A ladder of bounds on the lowest ¹A₁, ³E and ¹E levels of He₃H⁵⁺ (regular tetrahedron, R = 1.25 bohr)

Two electrons move in the continuum around fixed nuclei: He(1), He(2), He(3) and H form a regular tetrahedron of edge R, where R = 1.25. In atomic units Ĥ = h₁ + h₂ + 1/r₁₂, with h = −∇²/2 − 2/r_He(1) − 2/r_He(2) − 2/r_He(3) − 1/r_H. Energies omit the nuclear repulsion, 3·2/1.25 + 3·4/1.25 = 14.4. The point group is C3v, with He(1) at (0.36, 0.63, −0.15), He(2) at (0.36, −0.63, −0.15), He(3) at (−0.72, 0, −0.15) and H at (0, 0, 0.87). In each of the sectors ¹A₁ (totally symmetric), ³E (transforming like x) and ¹E, the levels are E₀ ≤ E₁ ≤ …, with each multiplet counted once. Enclose E₀.

Bounds are rounded outwards (lower ones and ρ down, upper ones up). Percentage gaps come from the printed numbers.

The simplest bound unites the centres. With the hydrogen-like g_A = −∇²/2 − 7/r_A, h = (2/7)g_He(1) + (2/7)g_He(2) + (2/7)g_He(3) + (1/7)g_H, so dropping the repulsion and filling each g's shells gives at least −49 for singlets (1s²) and −30.625 for triplets (1s 2s). The states of h below −1.18 are counted by the eigenvalues above 1 of its Birman–Schwinger kernel. Expanding that in 2024 Sturmians, with a bound on the rest, shows that eigenvalue number 30 is at most 0.951, so there are only 29: 10×a₁ + 9×e + a₂. Gaussian orbitals |i⟩ approximate those, and 2×a₁ + 2×e more allow for correlation. Bounds on their residuals prove h ≥ Σ eᵢ|i⟩⟨i| − 1.18(1 − P), where P projects on all 35. These are the main ones used below, with their radius about the centre of charge, their mean inverse distance from each kind of centre (which shows where they sit) and their e:

orbital | √⟨r²⟩ | ⟨1/r_He(1)⟩ | ⟨1/r_H⟩ | e
1a₁ | 0.825 | 1.33 | 0.97 | −6.886
1e | 1.05 | 1.30 | 0.78 | −5.057
2a₁ | 1.21 | 0.85 | 1.42 | −4.171
3a₁ | 1.83 | 0.69 | 0.62 | −3.017
2e | 1.7 | 0.77 | 0.64 | −2.770
3e | 1.8 | 0.65 | 0.68 | −2.502

¹A₁ has 12·13/2 (a₁⊗a₁) + 11·12/2 (e⊗e) + 1·2/2 (a₂⊗a₂) = 145 configurations. ³E has 12·11 (a₁⊗e) + 11·10/2 (e⊗e) + 11·1 (e⊗a₂) = 198 configurations. ¹E has 12·11 (a₁⊗e) + 11·12/2 (e⊗e) + 11·1 (e⊗a₂) = 209 configurations. Without repulsion a configuration has its bare energy, the sum of its e. A state with an electron outside P is only known to lie above −6.886 − 1.18 = −8.066, a ceiling on every bound from these orbitals. Bazley's projection restores part of the repulsion: by Cauchy–Schwarz, 1/r₁₂ is at least the operator that is (Q r₁₂ Q)⁻¹ on a set Q of configurations and 0 elsewhere, so that replacement lowers every level.

Alone in Q, a configuration is lifted by 1/⟨r₁₂⟩, which is less than its true ⟨1/r₁₂⟩, while the others stay at their bare energies. The lowest few are:

sector | configuration | bare | ⟨r₁₂⟩ | bare + 1/⟨r₁₂⟩ | ⟨1/r₁₂⟩
¹A₁ | (1a₁)² | −6.886 − 6.886 = −13.772 | 1.069 | −12.84 | 1.20
¹A₁ | 1a₁ 2a₁ | −6.886 − 4.171 = −11.057 | 1.255 | −10.26 | 1.02
¹A₁ | (1e)² | −5.057 − 5.057 = −10.114 | 1.233 | −9.30 | 1.21
¹A₁ | 1a₁ 3a₁ | −6.886 − 3.017 = −9.903 | 1.831 | −9.36 | 0.760
³E | 1a₁ 1e | −6.886 − 5.057 = −11.943 | 1.428 | −11.24 | 0.792
³E | 1a₁ 2e | −6.886 − 2.770 = −9.656 | 1.731 | −9.08 | 0.678
³E | 1a₁ 3e | −6.886 − 2.502 = −9.388 | 1.868 | −8.85 | 0.625
³E | 1e 2a₁ | −5.057 − 4.171 = −9.228 | 1.534 | −8.58 | 0.747
¹E | 1a₁ 1e | −6.886 − 5.057 = −11.943 | 1.027 | −10.97 | 1.30
¹E | (1e)² | −5.057 − 5.057 = −10.114 | 1.356 | −9.38 | 0.985
¹E | 1a₁ 2e | −6.886 − 2.770 = −9.656 | 1.701 | −9.07 | 0.762
¹E | 1a₁ 3e | −6.886 − 2.502 = −9.388 | 1.851 | −8.85 | 0.672

With Q made of all configurations of the lowest orbitals (62 s in all), each sector's first two levels are bounded as follows:

orbitals | size of Q in ¹A₁ | E₀ ≥ | E₁ ≥ | size of Q in ³E | E₀ ≥ | E₁ ≥ | size of Q in ¹E | E₀ ≥ | E₁ ≥
1 | 1 | −12.837 | −11.057 | 0 | −11.943 | −9.656 | 0 | −11.943 | −10.114
3 | 2 | −12.791 | −11.057 | 1 | −11.243 | −9.656 | 2 | −10.954 | −9.656
4 | 4 | −12.782 | −10.255 | 2 | −11.243 | −9.656 | 3 | −10.952 | −9.656
5 | 7 | −12.757 | −10.254 | 3 | −11.229 | −9.656 | 4 | −10.951 | −9.656
8 | 13 | −12.755 | −10.242 | 9 | −11.222 | −9.388 | 11 | −10.929 | −9.388
13 | 25 | −12.746 | −10.206 | 26 | −11.212 | −9.070 | 30 | −10.903 | −9.334
18 | 44 | −12.739 | −10.205 | 50 | −11.207 | −9.055 | 55 | −10.898 | −9.331
29 | 101 | −12.735 | −10.193 | 135 | −11.204 | −9.050 | 144 | −10.888 | −9.325
32 | 122 | −12.712 | −10.192 | 165 | −11.192 | −9.035 | 175 | −10.876 | −9.316
35 | 145 | −12.708 | −10.179 | 198 | −11.190 | −9.034 | 209 | −10.864 | −9.308

For a normalized ψ of K symmetrized correlated Gaussians, λ = ⟨Ĥ⟩ is an upper bound and r = (Ĥ − λ)ψ is the residual. If λ < ρ ≤ E₁, then (Ĥ − E₀)(Ĥ − ρ) ≥ 0, which gives Temple's E₀ ≥ λ − ‖r‖²/(ρ − λ). Even with half its kinetic energy, h is certified to stay above −8.9. So with T the electrons' kinetic energy and any s > 0, Ĥ + c ≥ (T + s)/2 for c = 17.8 + s/2. Dividing the product by Ĥ + c discounts the residual's short wavelengths, and gives the weighted bound E₀ ≥ λ − μ(ρ + c)/(ρ − λ) for a certified μ ≥ 2⟨r|(T + s)⁻¹|r⟩. Both norms are rounded up far enough to cover the rounding of λ.

¹A₁ has ρ = −10.179, s = 2 and c = 18.8:

K | λ | ‖r‖² | μ | Temple's bound | weighted bound | seconds
2 | −12.566 | 8.62 | 0.191 | −16.18 | −13.256 | 0.3
4 | −12.615 | 5.93 | 0.0821 | −15.05 | −12.906 | 0.6
8 | −12.6405 | 3.87 | 0.0202 | −14.22 | −12.7113 | 1.3
16 | −12.6469 | 1.63 | 0.00384 | −13.308 | −12.6604 | 2.9
32 | −12.64819 | 0.855 | 0.000503 | −12.995 | −12.64995 | 7.8
64 | −12.648357 | 0.289 | 5.60×10⁻⁵ | −12.766 | −12.648553 | 24
128 | −12.6483737 | 0.151 | 7.20×10⁻⁶ | −12.7096 | −12.6483989 | 83

In the last row ρ − λ = 2.4693737, so the weighted bound subtracts 7.20×10⁻⁶·8.621/2.4693737 ≤ 0.0000252.

³E has ρ = −9.034, s = 5 and c = 20.3:

K | λ | ‖r‖² | μ | Temple's bound | weighted bound | seconds
2 | −10.996 | 10.8 | 0.276 | −16.51 | −12.581 | 0.2
4 | −11.113 | 6.75 | 0.0901 | −14.36 | −11.602 | 0.5
8 | −11.152 | 4.14 | 0.0258 | −13.11 | −11.290 | 1.1
16 | −11.1618 | 2.61 | 0.00763 | −12.39 | −11.2022 | 3.0
32 | −11.16485 | 1.01 | 0.00118 | −11.639 | −11.17109 | 7.5
64 | −11.165282 | 0.551 | 0.000158 | −11.424 | −11.166118 | 23
128 | −11.165336 | 0.257 | 2.45×10⁻⁵ | −11.286 | −11.165466 | 83

In the last row ρ − λ = 2.131336, so the weighted bound subtracts 2.45×10⁻⁵·11.266/2.131336 ≤ 0.000130.

¹E has ρ = −9.308, s = 5 and c = 20.3:

K | λ | ‖r‖² | μ | Temple's bound | weighted bound | seconds
2 | −10.585 | 10.4 | 0.283 | −18.73 | −13.021 | 0.2
4 | −10.687 | 7.22 | 0.128 | −15.93 | −11.708 | 0.4
8 | −10.736 | 5.88 | 0.0541 | −14.86 | −11.153 | 1.1
16 | −10.7591 | 3.36 | 0.0127 | −13.08 | −10.8554 | 2.6
32 | −10.7640 | 1.45 | 0.00199 | −11.760 | −10.7791 | 7.4
64 | −10.76477 | 0.520 | 0.000294 | −11.122 | −10.76699 | 23
128 | −10.764887 | 0.281 | 4.30×10⁻⁵ | −10.958 | −10.765212 | 78

In the last row ρ − λ = 1.456887, so the weighted bound subtracts 4.30×10⁻⁵·10.992/1.456887 ≤ 0.000325.

Here are the lower bounds together. In brackets is each one's gap to the best upper bound, relative to the ionization energy (the ion's ground energy, from a separate trial function, less this level's upper bound: −6.884 + 12.648 = 5.764 for ¹A₁, −6.884 + 11.165 = 4.281 for ³E, −6.884 + 10.764 = 3.880 for ¹E).

method | ¹A₁ | ³E | ¹E
united centres | −49 (631%) | −30.625 (455%) | −49 (985%)
bare | −13.772 (19%) | −11.943 (18%) | −11.943 (30%)
Bazley, one configuration | −12.837 (3.3%) | −11.243 (1.8%) | −10.969 (5.3%)
Bazley, 35 orbitals | −12.708 (1.0%) | −11.190 (0.58%) | −10.864 (2.6%)
Temple | −12.7096 (1.1%) | −11.286 (2.8%) | −10.958 (5.0%)
weighted | −12.6483989 (0.00044%) | −11.165466 (0.0030%) | −10.765212 (0.0084%)
E₀ ∈ | [−12.6483989, −12.6483737] | [−11.165466, −11.165336] | [−10.765212, −10.764887]

³E − ¹A₁ is in [1.4829077, 1.4830629], and the first row whose bound on ³E proves that order is "bare". ¹E − ¹A₁ is in [1.8831617, 1.8835119], and the first row whose bound on ¹E proves that order is "bare". Adding 14.4 for the centres puts ¹A₁ above 1.751, at least 5.751 above separated ground-state He⁺ + He⁺ + He²⁺ + H⁺ (−2 − 2 = −4). Adding 14.4 for the centres puts ³E above 3.234, at least 7.234 above separated ground-state He⁺ + He⁺ + He²⁺ + H⁺. The lowest triplet is ³E, as the same methods give ³A₁ ≥ −10.336 and ³A₂ ≥ −9.394. The last trial functions have these means, which are not bounds (Σ runs over the electrons, and equivalent centres are averaged):

state | kinetic energy | r₁₂ | 1/r₁₂ | Σ1/r_He(1) | Σ1/r_H
¹A₁ | 3.952 | 1.18 | 1.048 | 2.620 | 1.930
³E | 5.360 | 1.49 | 0.757 | 2.591 | 1.736
¹E | 5.115 | 1.21 | 1.064 | 2.533 | 1.748